Lower bounds from smaller clusters, for p π⁺ μ⁺ K⁻ μ⁻

Five point charges move in continuous three-dimensional space, with H = Σ pᵢ²/2mᵢ + Σᵢ<ⱼ qᵢqⱼ/rᵢⱼ and ħ = 1. Particles 1 to 5 are p, K⁻, π⁺, μ⁺, μ⁻, with charges +1, −1, +1, +1, −1 and masses 8.88, 4.672, 1.321, 1, 1 in muon masses, so that energies are in muonic hartree. Only Coulomb forces act, and nothing decays. E is the bottom of the spectrum, at zero total momentum. Labels such as 12 name groups of particles. Bound E by splitting H.

Bounds are rounded outwards (lower ones down, upper ones up), with each ν in the sums over pairs rounded down. Gaps, and percentages of them, come from the printed numbers.

If H is split into pieces, E is at least the sum of their ground energies. An attraction −g/r with kinetic energy νk²/2, where the momentum k is conjugate to the separation, has the ground energy −g²/(2ν). An isolated pair has ν = 1/mᵢ + 1/mⱼ:
attracting pairs | g | ν | energy alone
12 | 1 | 1/8.88 + 1/4.672 | −1.531
15 | 1 | 1/8.88 + 1 | −0.4494
23 | 1 | 1/4.672 + 1/1.321 | −0.5149
24 | 1 | 1/4.672 + 1 | −0.4118
35 | 1 | 1/1.321 + 1 | −0.2846
45 | 1 | 2 | −0.25

Drop the repulsions (13, 14, 25, 34) and divide each particle's kinetic energy equally among its attractions. Rounded down, the pairs get ν₁₂ = 0.1276; ν₁₅ = 0.3896; ν₂₃ = 0.4498; ν₂₄ = 0.5713; ν₃₅ = 0.7118; ν₄₅ = 5/6, so E ≥ −½[1/0.1276 + 1/0.3896 + 1/0.4498 + 1/0.5713 + 1/0.7118 + 1/(5/6)] ≥ −8.4912. Better, particle 1 gives all to 12; 2 gives all to 12; 3 gives 0.73 to 23 and 0.27 to 35; 4 gives 0.55 to 24 and 0.45 to 45; 5 gives 0.55 to 15, 0.35 to 35 and 0.1 to 45. Then ν₁₂ = 0.3266; ν₁₅ = ν₂₄ = ν₄₅ = 0.55; ν₂₃ = 0.5526; ν₃₅ = 0.5543, and E ≥ −½[1/0.3266 + 3 × 1/0.55 + 1/0.5526 + 1/0.5543] ≥ −6.0651.

At zero total momentum p₁ can be eliminated, and any combination Σcₙpₙ with cⱼ − cᵢ = 1 (and c₁ = 0) is conjugate to the separation of i and j. A semidefinite program picks
k₁₂ = p₂ + 0.507p₃ + 0.492p₄ + 0.329p₅, ν₁₂ = 0.31
k₁₅ = 0.069p₂ + 0.227p₃ + 0.24p₄ + p₅, ν₁₅ = 0.679
k₂₃ = −0.104p₂ + 0.896p₃ + 0.043p₄ + 0.16p₅, ν₂₃ = 0.675
k₂₄ = −0.079p₂ + 0.03p₃ + 0.921p₄ + 0.127p₅, ν₂₄ = 0.787
k₃₅ = −0.024p₂ − 0.497p₃ + 0.061p₄ + 0.503p₅, ν₃₅ = 0.842
k₄₅ = −0.018p₂ + 0.044p₃ − 0.591p₄ + 0.409p₅, ν₄₅ = 0.926
To three decimals, Σνk² is 0.326p₂² + 0.867p₃² + 1.11p₄² + 1.11p₅² + 0.225p₂·p₃ + 0.224p₂·p₄ + 0.225p₂·p₅ + 0.225p₃·p₄ + 0.224p₃·p₅ + 0.224p₄·p₅, and twice the kinetic energy is 0.327p₂² + 0.87p₃² + 1.113p₄² + 1.113p₅² + 0.225p₂·p₃ + 0.225p₂·p₄ + 0.225p₂·p₅ + 0.225p₃·p₄ + 0.225p₃·p₅ + 0.225p₄·p₅. Unrounded, the latter minus the former is positive semidefinite. So E ≥ −½[1/0.31 + 1/0.679 + 1/0.675 + 1/0.787 + 1/0.842 + 1/0.926] ≥ −4.8592.

A triple can also keep part of a repulsion. Each takes a positive part of the kinetic form, which fixes its three ν (rounded here, with their shares of the isolated values; the rest of each is spent in triples that lack that pair). Its energy is at least inf (hφ)/φ for its Hamiltonian h and any φ > 0 (Barta). Here log φ is a polynomial of 255 terms in compactified distances, and Bernstein expansions verify the infimum. With optimized shares:
125: potential −0.36/r₁₂ − 0.76/r₁₅ + 0.75/r₂₅, with ν₁₂ = 0.1157 (35%), ν₁₅ = 0.5146 (46%), ν₂₅ = 0.1735 (14%). Its pair 15 alone would have −0.5612, and the triple is above −0.56513.
123: potential −0.34/r₁₂ − 0.82/r₂₃ + 0.82/r₁₃, with ν₁₂ = 0.1091 (33%), ν₂₃ = 0.6347 (65%), ν₁₃ = 0.2175 (25%). Its pair 12 alone would have −0.5298, and the triple is above −0.53727.
124: potential −0.3/r₁₂ − 0.86/r₂₄ + 0.84/r₁₄, with ν₁₂ = 0.09708 (30%), ν₂₄ = 0.79556 (66%), ν₁₄ = 0.33681 (30%). Its pair 24 alone would have −0.4648, and the triple is above −0.47465.
234: potential −0.06/r₂₃ − 0.07/r₂₄ + 0.08/r₃₄, with ν₂₃ = 0.05660 (5.8%), ν₂₄ = 0.07704 (6.3%), ν₃₄ = 0.07744 (4.4%). Its pair 23 alone would have −0.03180, and the triple is above −0.03188.
235: potential −0.12/r₂₃ − 0.14/r₃₅ + 0.16/r₂₅, with ν₂₃ = 0.1456 (15%), ν₃₅ = 0.1982 (11%), ν₂₅ = 0.0041 (0.34%). Its pair 35 alone would have −0.04945, and the triple is above −0.05008.
245: potential −0.07/r₂₄ − 0.08/r₄₅ + 0.09/r₂₅, with ν₂₄ = 0.1061 (8.7%), ν₄₅ = 0.1338 (6.7%), ν₂₅ = 0.0016 (0.13%). Its pair 45 alone would have −0.02392, and the triple is above −0.02429.
135: potential −0.13/r₁₅ − 0.16/r₃₅ + 0.18/r₁₃, with ν₁₅ = 0.1398 (13%), ν₃₅ = 0.2117 (12%), ν₁₃ = 0.0074 (0.85%). Its pair 15 alone would have −0.06044, and the triple is above −0.06111.
145: potential −0.11/r₁₅ − 0.14/r₄₅ + 0.16/r₁₄, with ν₁₅ = 0.1182 (11%), ν₄₅ = 0.1914 (9.6%), ν₁₄ = 0.0088 (0.79%). Its pair 15 alone would have −0.05118, and the triple is above −0.05135.
345: potential −0.7/r₃₅ − 0.78/r₄₅ + 0.92/r₃₄, with ν₃₅ = 0.8883 (51%), ν₄₅ = 1.1029 (55%), ν₃₄ = 0.0116 (0.66%). Its pair 35 alone would have −0.2758, and the triple is above −0.27657.
So E ≥ −0.56513 − 0.53727 − 0.47465 − 0.03188 − 0.05008 − 0.02429 − 0.06111 − 0.05135 − 0.27657 ≥ −2.0724.

From above, 300 correlated Gaussians give E ≤ −1.8169, in ball arithmetic. Relative to that energy:
pieces | E ≥ | gap | seconds
pairs, equal shares | −8.4912 | 367% | –
pairs, tuned shares | −6.0651 | 234% | –
pairs, mixed momenta | −4.8592 | 167% | 0.07
triples | −2.0724 | 14% | 240
Thus −2.0724 ≤ E ≤ −1.8169, from the row for triples. Triples close 92% of the gap that pairs leave.

The rest is uncertified. The triples' own trial energies add up to −2.0485, so up to about 9.4% of their gap comes from bounding them, and the rest from the splitting. With the repulsions dropped, the best triples would give about −4.73. In the Gaussian state the repulsion is 0.00675 (13), 0.00674 (14), 0.00675 (25) and 0.123 (34), or 4.7% of the pairs' gap of 3.0423. Each triple's mean in that state exceeds its bound. The last column is the loss, relative to |E|, of the best splitting without that triple and its copies.
triple | mean | excess, over all copies | loss without it
125 | −0.54673 | 0.01840 | 16%
123 | −0.50805 | 0.02922 | 23%
124 | −0.43745 | 0.03720 | 18%
234 | 0.01453 | 0.04641 | under 0.5%
235 | −0.04406 | 0.00602 | 1.9%
245 | −0.01096 | 0.01333 | 0.79%
135 | −0.05109 | 0.01002 | 2.2%
145 | −0.01112 | 0.04023 | 1.5%
345 | −0.22202 | 0.05455 | 11%

The relaxations' optimal ⟨1/r⟩, beside the Gaussian state's:
pairs | coupling | pairs' optimum | triples' optimum | Gaussians
12 | −1 | 3.23 | 2.1 | 3.06
13 | +1 | dropped | 0.12 | 0.00675
14 | +1 | dropped | 0.099 | 0.00674
15 | −1 | 1.47 | 0.61 | 0.00675
23 | −1 | 1.48 | 0.54 | 0.00675
24 | −1 | 1.27 | 0.45 | 0.00674
25 | +1 | dropped | 0.13 | 0.00675
34 | +1 | dropped | under 0.02 | 0.123
35 | −1 | 1.19 | 0.39 | 0.514
45 | −1 | 1.08 | 0.36 | 0.181